Testing eleven moments of four fermion modes

The c are fermion operators, and n = c†c. Does any state have these means?
  (a) ⟨n₂⟩ = 0.45, ⟨n₃⟩ = 0.65, ⟨n₄⟩ = 0.3, ⟨n₁n₃⟩ = 0.05, ⟨n₁n₄⟩ = 0.05, ⟨n₂n₄⟩ = 0.1, ⟨c†₃c₄⟩ = 0.15, ⟨n₁c†₃c₄⟩ = −0.05, ⟨n₃c†₁c₄⟩ = 0.05, ⟨n₃c†₂c₄⟩ = −0.45, ⟨c†₁c†₂c₄c₃⟩ = 0.2
  (b) ⟨n₂⟩ = 0.85, ⟨n₃⟩ = 0.15, ⟨n₄⟩ = 0.1, ⟨n₁n₃⟩ = 0.05, ⟨n₁n₄⟩ = 0.05, ⟨n₂n₄⟩ = 0, ⟨c†₃c₄⟩ = 0.05, ⟨n₁c†₃c₄⟩ = 0.05, ⟨n₃c†₁c₄⟩ = −0.05, ⟨n₃c†₂c₄⟩ = 0.05, ⟨c†₁c†₂c₄c₃⟩ = 0.2
  (c) ⟨n₂⟩ = 0.1, ⟨n₃⟩ = 0.45, ⟨n₄⟩ = 0.55, ⟨n₁n₃⟩ = 0.2, ⟨n₁n₄⟩ = 0.35, ⟨n₂n₄⟩ = 0.05, ⟨c†₃c₄⟩ = 0.1, ⟨n₁c†₃c₄⟩ = 0.3, ⟨n₃c†₁c₄⟩ = −0.2, ⟨n₃c†₂c₄⟩ = 0.1, ⟨c†₁c†₂c₄c₃⟩ = −0.05
  (d) ⟨n₂⟩ = 0.8, ⟨n₃⟩ = 0.5, ⟨n₄⟩ = 0.1, ⟨n₁n₃⟩ = 0.4, ⟨n₁n₄⟩ = 0, ⟨n₂n₄⟩ = 0.1, ⟨c†₃c₄⟩ = 0.1, ⟨n₁c†₃c₄⟩ = 0, ⟨n₃c†₁c₄⟩ = 0.2, ⟨n₃c†₂c₄⟩ = −0.2, ⟨c†₁c†₂c₄c₃⟩ = 0

(a) For A = x₁·c†₁c₃ + x₂·c†₁c₄ + x₃·n₃ + x₄·c†₄c₂ with real x, every state has ⟨A†A⟩ = xᵀMx ≥ 0 (the G condition). Here Mᵢⱼ is the real part of ⟨Oᵢ†Oⱼ⟩, for the operators O in A. The given means are real, so the adjoint of each operator has the same mean:
  M₁₁ = ⟨n₃⟩ − ⟨n₁n₃⟩; M₁₂ = ⟨c†₃c₄⟩ − ⟨n₁c†₃c₄⟩; M₁₃ = 0; M₁₄ = ⟨c†₁c†₂c₄c₃⟩
  M₂₂ = ⟨n₄⟩ − ⟨n₁n₄⟩; M₂₃ = ⟨n₃c†₁c₄⟩; M₂₄ = 0
  M₃₃ = ⟨n₃⟩; M₃₄ = ⟨n₃c†₂c₄⟩
  M₄₄ = ⟨n₂⟩ − ⟨n₂n₄⟩
With the given numbers, M = [[0.6, 0.2, 0, 0.2], [0.2, 0.25, 0.05, 0], [0, 0.05, 0.65, −0.45], [0.2, 0, −0.45, 0.35]]. No principal 2 × 2 minor is negative. Completing squares,
  20xᵀMx = (4/3)(3x₁ + x₂ + x₄)² + (1/33)(11x₂ + 3x₃ − 4x₄)² + (19/33)(−5x₃ + 3x₄)² − (5/3)x₃².

The squared forms are independent, so a negative coefficient makes xᵀMx negative for some x, and no state has these means. For example, A = −2n₃ + c†₁c₃ − 3c†₄c₂ demands 9⟨n₂⟩ + 5⟨n₃⟩ − ⟨n₁n₃⟩ − 9⟨n₂n₄⟩ + 12⟨n₃c†₂c₄⟩ − 6⟨c†₁c†₂c₄c₃⟩ ≥ 0, but 9·0.45 + 5·0.65 − 0.05 − 9·0.1 + 12·(−0.45) − 6·0.2 = −0.25.

(b) With the given numbers, M = [[0.1, 0, 0, 0.2], [0, 0.05, −0.05, 0], [0, −0.05, 0.15, 0.05], [0.2, 0, 0.05, 0.85]]. Completing squares,
  20xᵀMx = 2(x₁ + 2x₄)² + (x₂ − x₃)² + (1/2)(2x₃ + x₄)² + (17/2)x₄².

No square has a negative coefficient, which proves nothing by itself. But the means are those of 4|1100⟩ + |1010⟩ + |1001⟩ − |0110⟩ + |0011⟩ (created in the order of the modes), of squared norm 20.

(c) With the given numbers, M = [[0.25, −0.2, 0, −0.05], [−0.2, 0.2, −0.2, 0], [0, −0.2, 0.45, 0.1], [−0.05, 0, 0.1, 0.05]]. Completing squares,
  20xᵀMx = 4(−x₁ + x₂ − x₃)² + (x₁ − 4x₃ − x₄)² − (1/11)(11x₃ + 2x₄)² + (4/11)x₄².

No state has these means: A = n₃ + c†₁c₃ + 2c†₁c₄ demands 2⟨n₃⟩ + 4⟨n₄⟩ + 4⟨c†₃c₄⟩ − ⟨n₁n₃⟩ − 4⟨n₁n₄⟩ − 4⟨n₁c†₃c₄⟩ + 4⟨n₃c†₁c₄⟩ ≥ 0, but 2·0.45 + 4·0.55 + 4·0.1 − 0.2 − 4·0.35 − 4·0.3 + 4·(−0.2) = −0.1.

(d) With the given numbers, M = [[0.1, 0.1, 0, 0], [0.1, 0.1, 0.2, 0], [0, 0.2, 0.5, −0.2], [0, 0, −0.2, 0.7]]. Completing squares,
  10xᵀMx = (x₁ + x₂)² + (1/7)(−2x₃ + 7x₄)² + (1/217)(14x₂ + 31x₃)² − (28/31)x₂².

No state has these means: A = n₃ + c†₁c₃ − 2c†₁c₄ demands 2⟨n₃⟩ + 4⟨n₄⟩ − 4⟨c†₃c₄⟩ − ⟨n₁n₃⟩ − 4⟨n₁n₄⟩ + 4⟨n₁c†₃c₄⟩ − 4⟨n₃c†₁c₄⟩ ≥ 0, but 2·0.5 + 4·0.1 − 4·0.1 − 0.4 − 4·0.2 = −0.2.